A donor in a prolate valley and a magnetic field

The masses along x, y and z are 1, 1 and 5. In effective atomic units H = ½(p_x + A_x)² + ½(p_y + A_y)² + 0.1p_z² − 1/r, with A = 0.25(−y, x, 0) for a field B = 0.5. Enclose E, the lowest level with L_z = m = −2 and odd parity under z → −z, in the 3D continuum.

Bounds are rounded outwards (lower ones down, upper ones up). Gaps and percentages come from the printed numbers.

Without the attraction the spectrum starts at E₀ = 0.25, the lowest Landau level.

Lowering every inverse mass to 0.2 and dropping the harmonic term leaves a Coulomb level with n = 4, so E ≥ −1/(2·0.2·4²) − 0.5 ≥ −0.6563. The kinetic energy contains 0.1(p_x² + p_y² + p_z²) and 0.4(p_x² + p_y²). Each can take part of the charge, as a Coulomb problem in 3 and 2 dimensions with n ≥ 4 and 5/2. Shares in the ratio 3.2 : 5 give E ≥ −1/16.4 − 0.5 ≥ −0.5610. From above, the trial function r³ e^(−λr) with nℓ = 4f has ⟨H⟩ = (11/30)λ² − 0.25λ − 0.5 + 0.46875/λ², and λ = 1.2 gives E ≤ 0.0536.

To prove E ≥ ε, show that H − ε has no negative eigenvalue. For a share t of the kinetic energy, write H − ε = [t(p² + λ²)/2 − 1/r] + W. The bracket is diagonal in the Sturmians, which are Coulomb functions with the common exponent λ and ⟨1/r⟩ = 1. Its entries are tλn − 1, with n = radial nodes + ℓ + 1, so only the first few are negative. W is a sum of squares ‖Xψ‖². Projecting each Xψ on a few Sturmians can only lower it, and leaves a finite matrix (Bazley–Fox).

Take t = 0.2, λ = 0.93 and ε = 0.0135, so that W = 0.4|p_x − ip_y − 0.25i(x − iy)|² + 0.00625(x² + y²) + 0.00001 in this sector, where |X|² means X†X. Drop the last term, which is positive. Let c₁ to c₈ be ψ's coefficients on (nℓ) = 4f, 5f, 6f, 6h, 7f, 7h, 8f, 8h. The bracket is nonnegative on all others, and on these it gives
  −0.256c₁² − 0.07c₂² + 0.116c₃² + 0.116c₄² + 0.302c₅² + 0.302c₆² + 0.488c₇² + 0.488c₈².
Projected on n ≤ 6, the term in |p_x − ip_y − 0.25i(x − iy)|² adds
  0.2582(c₁ − 3.016c₂ + 3.816c₃ − 1.858c₄ − 1.859c₅ + 1.573c₆ + 0.2751c₇ − 0.2991c₈)²
  + 0.1026(c₂ + 4.261c₃ + 1.008c₄ − 3.661c₅ + 2.704c₆ + 0.6446c₇ − 0.7008c₈)².
The term in x² + y² adds
  0.4662(c₁ − (3√2/4)c₂ + (1/2)c₃ − (√5/5)c₄ − (√30/60)c₅ + (√15/30)c₆)²
  + 0.6410(c₂ − √2 c₃ + (4√10/55)c₄ + (√15/5)c₅ − (√30/11)c₆ − 0.1557c₇ + 0.1693c₈)²
  + 0.3330(c₃ − 1.351c₅ + (2√330/75)c₇)²
  + 0.3814(c₄ − (41√3/90)c₆ + (√78/45)c₈)²
  + 0.1026(c₅ − (2√11/11)c₇)²
  + 0.2626(c₆ − (√26/13)c₈)².
The sum has the diagonal 0.468, 3.55, 7.47, 1.62, 3.67, 2.36, 0.681, 0.635. Eliminating c₈ down to c₁ gives the pivots 0.635, 0.670, 1.80, 1.62, 1.29, 1.03, 0.522, 0.0030. With no negative pivots, E ≥ 0.0135.

Now every square is projected on n ≤ N + 1. The upper bound is Rayleigh–Ritz's on n ≤ N, with its own λ, and both are checked in interval arithmetic.
N | functions | λ | t | lower | upper | gap/binding | seconds, given λ
4 | 1 | 1.5 | 0.12 | 0.0169 | 0.054 | 0.16 | 0.03
5 | 2 | 1.6 | 0.11 | 0.0201 | 0.0294 | 0.041 | 0.03
6 | 4 | 1.9 | 0.089 | 0.02138 | 0.0240 | 0.011 | 0.03
8 | 9 | 1.9 | 0.089 | 0.021592 | 0.02201 | 0.0018 | 0.03
10 | 16 | 1.9 | 0.089 | 0.0216017 | 0.021627 | 1.1e-4 | 0.03
13 | 30 | 2.5 | 0.058 | 0.021602875 | 0.02160316 | 1.2e-6 | 0.04
17 | 56 | 2.5 | 0.058 | 0.0216028962 | 0.0216028978 | 7.0e-9 | 0.03
The binding energy obeys 0.2283971022 ≤ E₀ − E ≤ 0.2283971038, and relative gaps use its lower end. The earlier lower bounds fall short of the best upper one by 297% (heaviest mass), 255% (split charge) and 3.5% (the worked projection).

At N = 10 and ε = 0.0216017, W = 0.4555|p_x − ip_y − 0.25i(x − iy)|² + 0.00278125(x² + y²) + 0.0555p_z² + 0.0010033. Without the term in |p_x − ip_y − 0.25i(x − iy)|², the bound is −0.070; without x² + y², the bound is −0.009; without p_z², the bound is −0.012.

Keeping only the lowest angular momenta (up to max ℓ + 1 in the projections), at N = 10 and the same λ, with t searched afresh:
max ℓ | its weight in ψ at N = 17 (uncertified) | lower | upper
3 | 0.9974 | 0.0202 | 0.02230
5 | 0.0021 | 0.021542 | 0.02182
7 | 5.0e-4 | 0.0216009 | 0.021628

The best Ritz function's moments (uncertified), with the first trial's in brackets, are ⟨1/r⟩ ≈ 0.280 (0.300), ⟨x² + y²⟩ ≈ 10.6 (10.4), ⟨z²⟩ ≈ 5.17 (5.21), ⟨p_x² + p_y²⟩ ≈ 0.853 (0.960) and ⟨p_z²⟩ ≈ 0.447 (0.480).

Other levels, bounded the same way:
sector | level | lower | upper | level − E ≥ | ≤
m = 0, even in z | 1 | −0.75831 | −0.75830 | −0.77992 | −0.77990
m = 0, odd in z | 1 | −0.20765 | −0.20762 | −0.22926 | −0.22922
m = −1, even in z | 1 | −0.17157 | −0.17155 | −0.19318 | −0.19315

Varying B:
B | E₀ | binding at least | at most
0.15 | 0.075 | 0.14348 | 0.14349
0.35 | 0.175 | 0.19895 | 0.19896
0.5 | 0.25 | 0.22839 | 0.22840
0.7 | 0.35 | 0.25997 | 0.25998